A Delsarte–Yudin test of the axes through a cyclic code of length 6 and dimension 4 over GF(2) as a ground state of 1/(r² + 1)² on ℝP⁵

N = 8 undirected axes in ℝ⁶ act as classical particles. Two at an angle θ have the distance r = sin θ. The energy E sums 1/(r² + 1)² over all 28 pairs, and E₀ is its minimum. The candidate is the axes through the sequences of length 6 over GF(2) that obey the linear recurrence with characteristic polynomial z⁴ + z³ + z + 1, with each symbol replaced by ±1 and the whole vector normalized.

Bounds are rounded outwards (lower ones down, upper ones up). Unlike other decimals, differences from a bound (also as percentages) use its printed value.

Words that differ in w places have the inner product 1 − (1/3)w. The code is linear, and listing it gives each word's partners as 3 at w = 2, 8 at w = 3, 3 at w = 4, 1 at w = 6. Opposite points share an axis, so the counts at ± each inner product are added and halved.

With t = cos²θ, a pair has f(t) = 1/(2 − t)². The zonal polynomials of ℝP⁵ are P₁ = (6t − 1)/5, P₂ = (80t² − 48t + 3)/35, P₃ = (112t³ − 120t² + 30t − 1)/21, … Decimals are calculated from unrounded values, and then rounded.
t | partners n | f | P₁ | P₂ | P₃
0 | 4 | 1/4 | −1/5 | 3/35 | −1/21
1/9 | 3 | 81/289 | −1/15 | −109/2835 | 733/15309
So E/N = ½ Σ n f = 266/289. The candidate's structure factors S_k = 1 + Σ n P_k are S₁ = 0, S₂ = 232/189, S₃ = 4864/5103, so it's a 1-design. Any configuration's S_k are sums of squares, and for h = Σ c_k P_k,
2E/N = 8c₀ − h(1) + Σ n (f − h) + Σ_(k≥1) c_k S_k.
A bound needs h ≤ f and c₁, c₂, … ≥ 0.

Interpolating f at its own 0, 1/9, 1/9 gives Newton coefficients 1/4, 315/1156, 4293/19652, and h = 95909/314432 + (12423/39304) P₁ + (30051/314432) P₂. It proves E₀/N ≥ 0.86175, and misses the candidate by (c₂S₂)/2 ≈ 0.0587.

With S₁ = 0 the 7 partners have the mean t = 1/21, so Jensen's inequality suggests a tangent there. At t = 1/21, f = 441/1681 and f′ = 18522/68921, so the tangent is h = 20286/68921 + (15435/68921) P₁. The slack f − h = (441/68921)(t − 1/21)²(125 − 42t)/(2 − t)² is nonnegative on [0, 1). Hence E₀/N ≥ (8c₀ − h(1))/2 = (8 × 20286/68921 − 35721/68921)/2, and
0.91820 ≤ E₀/N ≤ 0.92042.

These bounds differ by 0.00222, which is 1.4% of the 0.163 saved over random positions. Of the slack, 41.0% comes from t = 0 and 59.0% from t = 1/9. The candidate is not a ground state: numerical descent reaches a verified E/N ≤ 0.91904, which is below the candidate's E/N by 0.00138, or 62% of the gap. So 0.91820 ≤ E₀/N ≤ 0.91904.